The order of the low levels of He₂H³⁺ (isosceles triangle with apex angle 120°, R = 2.5 bohr)

Two electrons move in the continuum around fixed nuclei: He(1) and He(2) are each a distance R from H, at an angle of 120°, where R = 2.5. In atomic units Ĥ = h₁ + h₂ + 1/r₁₂, with h = −∇²/2 − 2/r_He(1) − 1/r_H − 2/r_He(2). Energies omit the nuclear repulsion, 2·2/2.5 + 4/4.33 ≈ 2.524. The point group is C2v, with He(1) at (0, 2.17, −0.25), H at (0, 0, 1.00) and He(2) at (0, −2.17, −0.25). Levels are numbered 1¹A₁, 2¹A₁, … in each sector. How much of their order can be proved?

Bounds are rounded outwards (lower ones down, upper ones up). Gaps come from the printed numbers.

The states of h below −0.77 are counted by the eigenvalues above 1 of its Birman–Schwinger kernel. Expanding that in 1518 Sturmians, with a bound on the rest, shows that eigenvalue number 18 is at most 0.973, so there are only 17: 8×a₁ + 4×b₂ + 4×b₁ + a₂. Gaussian orbitals |i⟩ approximate those, and 3×b₂ + a₂ + 4×a₁ + 2×b₁ more allow for correlation. Bounds on their residuals prove h ≥ Σ eᵢ|i⟩⟨i| − 0.77(1 − P), where P projects on all 27. These are the main ones used below, with their radius about the centre of charge, their mean inverse distance from each kind of centre (which shows where they sit) and their e:

orbital | √⟨r²⟩ | ⟨1/r_He(1)⟩ | ⟨1/r_H⟩ | e
1a₁ | 2.25 | 1.09 | 0.43 | −2.8851
1b₂ | 2.29 | 1.12 | 0.41 | −2.8658
2a₁ | 1.65 | 0.48 | 1.13 | −1.9983
3a₁ | 2.35 | 0.42 | 0.47 | −1.4434
1b₁ | 2.5 | 0.39 | 0.46 | −1.4128
4a₁ | 3.6 | 0.36 | 0.35 | −1.1662

Without repulsion a configuration has its bare energy, the sum of its e. A state with an electron outside P is only known to lie above −2.8851 − 0.77 = −3.6551, a ceiling on every bound from these orbitals. Bazley's projection restores part of the repulsion: by Cauchy–Schwarz, 1/r₁₂ is at least the operator that is (Q r₁₂ Q)⁻¹ on a set Q of configurations and 0 elsewhere, so that replacement lowers every level. Here Q holds all 729 products, and the true Ĥ in the same space gives upper bounds (26 s). Each gap is relative to the level's distance below the one-electron ion at −2.884.

level | leading configuration (uncertified) | its bare energy | lower | upper | gap
1¹A₁ | (1a₁)² 52% | −2.8851 − 2.8851 = −5.7702 | −5.512 | −5.509 | 0.11%
1³B₂ | 1a₁ 1b₂ over 99% | −2.8851 − 2.8658 = −5.7509 | −5.511 | −5.508 | 0.11%
1¹B₂ | 1a₁ 1b₂ 76% | −2.8851 − 2.8658 = −5.7509 | −4.787 | −4.717 | 3.8%
2¹A₁ | (1b₂)² 39% | −2.8658 − 2.8658 = −5.7316 | −4.786 | −4.715 | 3.9%
1³A₁ | 1a₁ 2a₁ 98% | −2.8851 − 1.9983 = −4.8834 | −4.495 | −4.488 | 0.44%
2³B₂ | 1b₂ 2a₁ 98% | −2.8658 − 1.9983 = −4.8641 | −4.476 | −4.469 | 0.44%
3¹A₁ | 1a₁ 2a₁ 73% | −2.8851 − 1.9983 = −4.8834 | −4.410 | −4.364 | 3.1%
2¹B₂ | 1b₂ 2a₁ 73% | −2.8658 − 1.9983 = −4.8641 | −4.405 | −4.361 | 3.0%
2³A₁ | 1a₁ 3a₁ 85% | −2.8851 − 1.4434 = −4.3285 | −3.994 | −3.989 | 0.45%
1³B₁ | 1a₁ 1b₁ 84% | −2.8851 − 1.4128 = −4.2979 | −3.985 | −3.981 | 0.36%
3³B₂ | 1b₂ 3a₁ 82% | −2.8658 − 1.4434 = −4.3092 | −3.976 | −3.971 | 0.46%
1¹B₁ | 1a₁ 1b₁ 80% | −2.8851 − 1.4128 = −4.2979 | −3.975 | −3.970 | 0.46%
4¹A₁ | 1a₁ 3a₁ 80% | −2.8851 − 1.4434 = −4.3285 | −3.975 | −3.965 | 0.93%
1¹A₂ | 1b₂ 1b₁ 77% | −2.8658 − 1.4128 = −4.2786 | −3.970 | −3.966 | 0.37%
3¹B₂ | 1b₂ 3a₁ 77% | −2.8658 − 1.4434 = −4.3092 | −3.970 | −3.961 | 0.84%
1³A₂ | 1b₂ 1b₁ 81% | −2.8658 − 1.4128 = −4.2786 | −3.968 | −3.964 | 0.37%
3³A₁ | 1a₁ 4a₁ 64% | −2.8851 − 1.1662 = −4.0513 | −3.820 | −3.815 | 0.54%
5¹A₁ | 1a₁ 4a₁ 61% | −2.8851 − 1.1662 = −4.0513 | −3.816 | −3.811 | 0.54%
4³B₂ | 1b₂ 4a₁ 51% | −2.8658 − 1.1662 = −4.0320 | −3.816 | −3.808 | 0.87%
4¹B₂ | 1b₂ 4a₁ 55% | −2.8658 − 1.1662 = −4.0320 | −3.814 | −3.809 | 0.54%

The same calculation puts every other level at −3.804 or above, so exactly 11·1 + 9·3 = 38 states lie lower, counting each level's spin and spatial degeneracy. The proved order is {1¹A₁, 1³B₂} < {1¹B₂, 2¹A₁} < 1³A₁ < 2³B₂ < {3¹A₁, 2¹B₂} < 2³A₁ < 1³B₁ < {3³B₂, 1¹B₁, 4¹A₁, 1¹A₂, 3¹B₂, 1³A₂} < {3³A₁, 5¹A₁, 4³B₂, 4¹B₂}, with chains of overlapping enclosures in braces. Within braces, 3³B₂ lies below 1¹A₂, 3¹B₂ and 1³A₂; 1¹B₁ lies below 1³A₂; 3³A₁ lies below 4¹B₂. Repulsion puts 1³B₁ below 4¹A₁, although 1a₁ 1b₁ starts 0.0306 above 1a₁ 3a₁.

Separate Temple–Lehmann bounds with correlated Gaussians narrow 1¹A₁ to [−5.5094766, −5.5094602], 1³B₂ to [−5.50897631, −5.50896820], 1¹B₂ to [−4.7249193, −4.7248459], 2¹A₁ to [−4.723422, −4.723366] and 3¹A₁ to [−4.37239, −4.37221]. That sharpens the order to 1¹A₁ < 1³B₂ < 1¹B₂ < 2¹A₁ < 1³A₁ < 2³B₂ < {2¹B₂, 3¹A₁} < 2³A₁ < 1³B₁ < {3³B₂, 1¹B₁, 4¹A₁, 1¹A₂, 3¹B₂, 1³A₂} < {3³A₁, 5¹A₁, 4³B₂, 4¹B₂}. Within braces, 3³B₂ lies below 1¹A₂, 3¹B₂ and 1³A₂; 1¹B₁ lies below 1³A₂; 3³A₁ lies below 4¹B₂.

Where one configuration makes up at least half of both a triplet and a singlet of the same symmetry, the best of these enclosures test Hund's rule. The means are those of the pure configuration in each spin:

configuration | levels | ⟨r₁₂⟩ | ⟨1/r₁₂⟩ | singlet − triplet | lower level
1a₁ 1b₂ | 1³B₂, 1¹B₂ | 4.28, 1.13 | 0.242, 1.23 | [0.78404890, 0.78413041] | triplet
1a₁ 2a₁ | 1³A₁, 3¹A₁ | 2.73, 2.60 | 0.411, 0.505 | [0.11561, 0.12279] | triplet
1b₂ 2a₁ | 2³B₂, 2¹B₂ | 2.78, 2.63 | 0.410, 0.484 | [0.064, 0.115] | triplet
1a₁ 3a₁ | 2³A₁, 4¹A₁ | 3.05, 2.94 | 0.390, 0.440 | [0.014, 0.029] | triplet
1a₁ 1b₁ | 1³B₁, 1¹B₁ | 3.19, 3.07 | 0.374, 0.415 | [0.006, 0.015] | triplet
1b₂ 3a₁ | 3³B₂, 3¹B₂ | 3.05, 2.99 | 0.392, 0.430 | [0.001, 0.015] | triplet
1b₂ 1b₁ | 1³A₂, 1¹A₂ | 3.18, 3.14 | 0.376, 0.406 | [−0.006, 0.002] | undecided
1a₁ 4a₁ | 3³A₁, 5¹A₁ | 3.91, 3.87 | 0.315, 0.353 | [−0.001, 0.009] | undecided
1b₂ 4a₁ | 4³B₂, 4¹B₂ | 3.92, 3.89 | 0.317, 0.350 | [−0.006, 0.007] | undecided